Casimir inequalities for the spin-½ Heisenberg AB₂ chain

Each cell n ∈ ℤ has spins aₙ, bₙ and cₙ of length ½ (ħ = 1), and

H = Σₙ [aₙ·bₙ + aₙ·cₙ + bₙ·aₙ₊₁ + cₙ·aₙ₊₁].

Bound the ground-state energy per cell, e, in exact rationals by adding angular momenta.

Bounds and percentage ranges are rounded outwards (lower ends down, upper ends up), but a fraction's decimal after ≈ is rounded to the nearest. The gap and percentages come from the printed bounds.

Averaged over n, let x = ⟨aₙ·bₙ + aₙ·cₙ + bₙ·aₙ₊₁ + cₙ·aₙ₊₁⟩/4, so that e = 4x. A block here is two groups of spins, with one coupling inside each and one between them. The pairs in a group of total length A add up to [A(A + 1) − Σs(s + 1)]/2, and groups of lengths A ≥ B have a scalar product in [−B(A + 1), AB]. A block's lowest level, averaged over its images under the lattice's symmetries, is a linear inequality on the means, and a linear program combines these.

Single bonds give x ≥ −3/4, so e ≥ −3.

Blocks of three spins:
- a₁·(b₁ + c₁) ≥ −½×(1 + 1), so x ≥ −1/2 (the last optimum had −3/4).
Then e = 4x ≥ −2. An optimal point is x = −1/2.

Blocks of four spins:
- a₂·(b₁ + c₁ + b₂) ≥ −½×(3/2 + 1), so x ≥ −5/12 (was −1/2).
Then e = 4x ≥ −5/3 ≈ −1.6667. An optimal point is x = −5/12.

Blocks of five spins:
- a₂·(b₁ + c₁ + b₂ + c₂) ≥ −½×(2 + 1), so x ≥ −3/8 (was −5/12).
Then e = 4x ≥ −3/2 = −1.5. An optimal point is x = −3/8. Such blocks of six gain nothing in x alone.

All two-group blocks of up to six among seven consecutive spins (ordered a₁, b₁, c₁, a₂, …), with 9 unknowns, stay at −3/2.

From above, take products of blocks in which two groups at full length are coupled to their least total spin. The projection theorem gives the moments, and a bond between blocks has their product. Periods of 1, 2 and 3 cells were searched.
- Single spins, repeated every cell: point a₁ up and b₁, c₁ down. Then x = −1/4, so e ≤ −1.
- Pairs: nothing lower was found.
- Up to five spins, repeated every three cells: couple b₁ + c₁ + b₂ (spin 3/2) with a₁ + a₂ (spin 1) to total spin ½, pointing up, so that, for example, ⟨a₁·b₁⟩ = −5/12, ⟨bᶻ₁⟩ = 5/18 and ⟨aᶻ₁⟩ = −1/6; couple c₂ + b₃ + c₃ (spin 3/2) with a₃ to total spin 1, pointing up, so that, for example, ⟨c₂·a₃⟩ = −5/12, ⟨cᶻ₂⟩ = 5/12 and ⟨aᶻ₃⟩ = −1/4. Then x = (−8×5/12 − 4×5/72)/12 = −65/216, so e ≤ −65/54 ≈ −1.2037.

Numerically, locally translation-invariant density matrices on 11 spins certify e ≥ −1.4562 (0.9 s for the best cluster tried), and a matrix-product state of bond dimension 32 certifies e ≤ −1.4540 (0.4 s). The gap between the rational bounds −3/2 and −65/54 is 0.296, about 20% of |e| ≈ 1.4540. By the numerical bounds, the rational lower bound's own error is 14 to 16% of that gap.

The matrix-product state has x = −0.364 (uncertified).